Density-matrix bounds for FSC as the C–S bond stretches, (7e, 7o)

The model geometry is Cs, with these bond lengths in Å: C–S 1.59; S–F 1.67. Angle: F–S–C 113°. From there C–S is set to r = 1.4, 1.59, 1.9, 2.3, 2.7, 3.2 and 4 Å, the pieces moving rigidly. At each point H is the Coulomb Hamiltonian of 7 electrons in the 7 natural orbitals of a ²A′ CASSCF/cc-pVDZ solution, with 12 inner orbitals (9 a′, 3 a″) kept full. This finite model is defined by its integrals in double precision, and its lower bounds say nothing about the continuum.

Orbitals at 1.59 Å (Cs labels; main atomic weights):
1 (a′): σ(C–S); S 3p 49%, C 2s 24%
2 (a′): σ(S–F); F 2p 50%, S 3p 29%
3 (a′): on C; C 2s 45%, C 2p 34%
4 (a′): mixed; C 2p 77%, F 2p 9%
5 (a′): σ*(S–F); S 3p 45%, C 2p 19%, F 2p 18%
6 (a″): π*(C–S); C 2p 76%, S 3p 17%
7 (a′): σ*(C–S); S 3p 36%, C 2p 32%, non-valence 10%

E(r) is H's lowest doublet eigenvalue, in millihartree (mEh) from −534.670 hartree. The correlation energy will mean its depth below Φ, the high-spin determinant of these orbitals with most weight in that state. How do the lower bounds hold up along this path, and what do they prove about its shape?

Energy bounds are rounded outwards (lower ones down, upper ones up). The gaps and percentages that follow come from the printed numbers.

⟨H⟩ is linear in the one- and two-electron density matrices (the moments), so its minimum under conditions that every state obeys is a lower bound, here certified in interval arithmetic. The minimizing moments are called the optimum. With annihilators a, occupations n = a†a and their total N, ⟨B†B⟩ ≥ 0 for any linear combination B of monomials aa (D), a†a† (Q) or a†a (G). For aaa (T1) or a†aa (T2), the three-electron terms cancel in ⟨B†B + BB†⟩ ≥ 0. With S_z = S = 1/2, the sum rules are ⟨X(N↑ − 4)⟩ = ⟨X(N↓ − 3)⟩ = ⟨XS₊⟩ = 0 for X = 1 or a†a.

Full CI gives the trial state Ψ (²A′), which is numerically exact, so the gaps below are the lower bounds' own slack.
r | natural occupations | weight of Φ | correlation energy | E ≤
1.4 Å | 1.99 1.97 1.96 1.00 0.04 0.03 0.01 | 0.95 | 60.7 | −13.737
1.59 Å | 1.99 1.96 1.95 1.00 0.04 0.04 0.02 | 0.95 | 66.5 | −66.634
1.9 Å | 1.97 1.96 1.94 1.00 0.05 0.05 0.03 | 0.93 | 76.1 | −48.616
2.3 Å | 1.96 1.95 1.85 1.00 0.14 0.05 0.04 | 0.88 | 94.2 | −4.614
2.7 Å | 1.96 1.95 1.64 1.00 0.36 0.05 0.04 | 0.75 | 126 | 21.744
3.2 Å | 1.96 1.95 1.33 1.00 0.67 0.05 0.04 | 0.56 | 175 | 33.755
4 Å | 1.96 1.95 1.10 1.00 0.90 0.05 0.04 | 0.41 | 233 | 37.686
At 3.2 Å and 4 Å, Φ is a poor reference. It may lie well above the Hartree–Fock determinant, which would make the relative gaps there look smaller.

Lower bounds, with each gap as a share of the correlation energy:
r | DQ | DQG | DQG+T1 | DQG+T1+T2
1.4 Å | −157.5 (237%) | −19.91 (10%) | −15.480 (2.9%) | −13.792 (0.091%)
1.59 Å | −323 (386%) | −74.35 (12%) | −68.81 (3.3%) | −66.717 (0.12%)
1.9 Å | −588 (709%) | −57.13 (11%) | −50.92 (3.0%) | −48.715 (0.13%)
2.3 Å | −887 (937%) | −12.03 (7.9%) | −6.411 (1.9%) | −4.696 (0.087%)
2.7 Å | −1064 (862%) | 14.47 (5.8%) | 20.447 (1.0%) | 21.685 (0.047%)
3.2 Å | −1201 (706%) | 25.85 (4.5%) | 33.004 (0.43%) | 33.728 (0.015%)
4 Å | −1347 (594%) | 29.64 (3.5%) | 37.494 (0.082%) | 37.681 (0.0021%)
mean seconds | 0.5 | 0.9 | 1.7 | 11

Next is the DQG optimum, uncertified. An eigenvalue is the least value of a condition's mean square over B with coefficients of norm 1 (– if above −10⁻⁵). At 4 Å another doublet is so close that the optimum may resemble a mixture of states.
r | DQG gap | largest difference from Ψ's occupations | T1 eigenvalue | T2 eigenvalue | gap closed by T1
1.4 Å | 6.173 | 0.0088 | −0.0055 | −0.0096 | 72%
1.59 Å | 7.716 | 0.013 | −0.0071 | −0.014 | 72%
1.9 Å | 8.514 | 0.021 | −0.0086 | −0.017 | 73%
2.3 Å | 7.416 | 0.028 | −0.012 | −0.017 | 76%
2.7 Å | 7.274 | 0.039 | −0.017 | −0.026 | 82%
3.2 Å | 7.905 | 0.046 | −0.023 | −0.035 | 90%
4 Å | 8.046 | 0.047 | −0.026 | −0.037 | 98%

At 1.59 Å, Ψ has the leading weights |2221000⟩ 0.946, |2201020⟩ 0.012, |2021200⟩ 0.0073 (digits are occupations of that point's natural orbitals, in order). The DQG optimum violates T1, for example on orbitals 1 [σ(C–S)], 3 [on C], 4 [mixed], 5 [σ*(S–F)] and 7 [σ*(C–S)]. Take B₁ = a₄↑a₃↑a₁↓ and B₂ = a₇↑a₅↑a₁↓ (braces are anticommutators).
rounded mean of | Ψ | DQG
{B₁†, B₁} = n₁↓n₃↑n₄↑ + (1−n₁↓)(1−n₃↑)(1−n₄↑) = 1 − n₁↓ − n₃↑ − n₄↑ + n₁↓n₃↑ + n₁↓n₄↑ + n₃↑n₄↑ | 0.9638 | 0.9670
{B₂†, B₂} = n₁↓n₅↑n₇↑ + (1−n₁↓)(1−n₅↑)(1−n₇↑) | 0.0023 | −0.0002
{B₁†, B₂} = [n₁↓ + (1−n₁↓)]a†₃↑a†₄↑a₇↑a₅↑ = a†₃↑a†₄↑a₇↑a₅↑ | −0.0210 | −0.0350
The last column's −0.0002 for B₂ is already impossible, and the cross term makes it worse. For B = B₁ + 17B₂, ⟨B†B + BB†⟩ = 0.9670 − 289×0.0002 − 34×0.0350 = −0.2808, against 0.9145 in Ψ. Alone, this 2×2 block gives E ≥ −74.32, closing 0.4% of the gap.

That optimum also violates T2, for example on orbitals 1 [σ(C–S)], 6 [π*(C–S)] and 7 [σ*(C–S)]. Take B₁ = a†₇↓a₆↓a₁↑ and B₂ = a†₆↑a₇↑a₁↑.
rounded mean of | Ψ | DQG
{B₁†, B₁} = n₁↑n₆↓(1−n₇↓) + (1−n₁↑)(1−n₆↓)n₇↓ = n₇↓ + n₁↑n₆↓ − n₁↑n₇↓ − n₆↓n₇↓ | 0.0224 | 0.0259
{B₂†, B₂} = n₁↑(1−n₆↑)n₇↑ + (1−n₁↑)n₆↑(1−n₇↑) | 0.0041 | 0.0005
{B₁†, B₂} = [n₁↑ + (1−n₁↑)]a†₆↑a†₆↓a₇↓a₇↑ = a†₆↑a†₆↓a₇↓a₇↑ | 0.0034 | 0.0057
In the last column the cross term's size exceeds the Cauchy–Schwarz limit √(0.0259×0.0005) = 0.0036. For B = B₁ − 4B₂, ⟨B†B + BB†⟩ = 0.0259 + 16×0.0005 − 8×0.0057 = −0.0117, against 0.0608 in Ψ. Alone, this 2×2 block gains next to nothing.

At 1.9 Å, where the DQG gap is largest in mEh, Ψ has the leading weights |2221000⟩ 0.930, |2201020⟩ 0.018, |2021101⟩ 0.0073. The DQG optimum violates T1, for example on orbitals 1 [σ(C–S)], 3 [on C] and 5, 7 [σ*(C–S, S–F)]. Take B₁ = a₅↑a₃↑a₁↑ and B₂ = a₇↑a₃↑a₁↑.
rounded mean of | Ψ | DQG
{B₁†, B₁} = n₁↑n₃↑n₅↑ + (1−n₁↑)(1−n₃↑)(1−n₅↑) = 1 − n₁↑ − n₃↑ − n₅↑ + n₁↑n₃↑ + n₁↑n₅↑ + n₃↑n₅↑ | 0.0145 | 0.0096
{B₂†, B₂} = n₁↑n₃↑n₇↑ + (1−n₁↑)(1−n₃↑)(1−n₇↑) | 0.0091 | 0.0046
{B₁†, B₂} = [n₁↑n₃↑ − (1−n₁↑)(1−n₃↑)]a†₅↑a₇↑ = −(1 − n₁↑ − n₃↑)a†₅↑a₇↑ | −0.0092 | −0.0089
In the last column the cross term's size exceeds the Cauchy–Schwarz limit √(0.0096×0.0046) = 0.0066. For B = B₁ + B₂, ⟨B†B + BB†⟩ = 0.0096 + 0.0046 − 2×0.0089 = −0.0036, against 0.0052 in Ψ. Alone, this 2×2 block gives E ≥ −57.10, closing 0.4% of the gap.

That optimum also violates T2, for example on orbitals 3 [on C], 4 [C 2p] and 5, 7 [σ*(C–S, S–F)]. Take B₁ = a†₅↓a₄↑a₃↑ and B₂ = a†₅↓a₇↑a₅↑.
rounded mean of | Ψ | DQG
{B₁†, B₁} = n₃↑n₄↑(1−n₅↓) + (1−n₃↑)(1−n₄↑)n₅↓ = n₅↓ + n₃↑n₄↑ − n₃↑n₅↓ − n₄↑n₅↓ | 0.9461 | 0.9503
{B₂†, B₂} = n₅↑(1−n₅↓)n₇↑ + (1−n₅↑)n₅↓(1−n₇↑) | 0.0017 | 0.0001
{B₁†, B₂} = [(1−n₅↓) + n₅↓]a†₃↑a†₄↑a₇↑a₅↑ = a†₃↑a†₄↑a₇↑a₅↑ | 0.0235 | 0.0501
In the last column the cross term's size exceeds the Cauchy–Schwarz limit √(0.9503×0.0001) = 0.0097. For B = B₁ − 12B₂, ⟨B†B + BB†⟩ = 0.9503 + 144×0.0001 − 24×0.0501 = −0.2377, against 0.6269 in Ψ. Alone, this 2×2 block gives E ≥ −57.10, closing 0.4% of the gap.

At 4 Å, Ψ has the leading weights |2221000⟩ 0.412, |2201200⟩ 0.315, |2211100⟩ 0.231. The DQG optimum violates T2, for example on orbitals 2 [C 2s], 3 [σ(C–S)] and 5 [σ*(C–S)]. Take B₁ = a†₂↓a₃↑a₂↑ and B₂ = a†₂↓a₅↑a₂↑.
rounded mean of | Ψ | DQG
{B₁†, B₁} = n₂↑(1−n₂↓)n₃↑ + (1−n₂↑)n₂↓(1−n₃↑) = n₂↓ − n₂↑n₂↓ + n₂↑n₃↑ − n₂↓n₃↑ | 0.000 | −0.002
{B₂†, B₂} = n₂↑(1−n₂↓)n₅↑ + (1−n₂↑)n₂↓(1−n₅↑) | 0.000 | −0.005
{B₁†, B₂} = [n₂↑(1−n₂↓) − (1−n₂↑)n₂↓]a†₃↑a₅↑ = (n₂↑ − n₂↓)a†₃↑a₅↑ | 0.000 | 0.017
The last column's −0.005 for B₂ is already impossible, and the cross term makes it worse. For B = B₁ − B₂, ⟨B†B + BB†⟩ = −0.002 − 0.005 − 2×0.017 = −0.041, against 0.000 in Ψ. Alone, this 2×2 block, the better of two tried, gives E ≥ 32.17, closing 31% of the gap.

One point's lower bound and another's upper bound enclose E(4 Å) − E(1.59 Å), which the trial energies put at 104.32.
conditions | at least | at most | width over that
DQG | 29.64 − (−66.634) = 96.274 | 37.686 − (−74.35) = 112.036 | 15%
DQG+T1 | 37.494 − (−66.634) = 104.128 | 37.686 − (−68.81) = 106.496 | 2.3%
DQG+T1+T2 | 37.681 − (−66.634) = 104.315 | 37.686 − (−66.717) = 104.403 | 0.084%
DQG proves that 1.59 Å is the lowest of these points in this orbital space, whereas DQ cannot rule out 1.4 Å, 1.9 Å, 2.3 Å, 2.7 Å, 3.2 Å or 4 Å.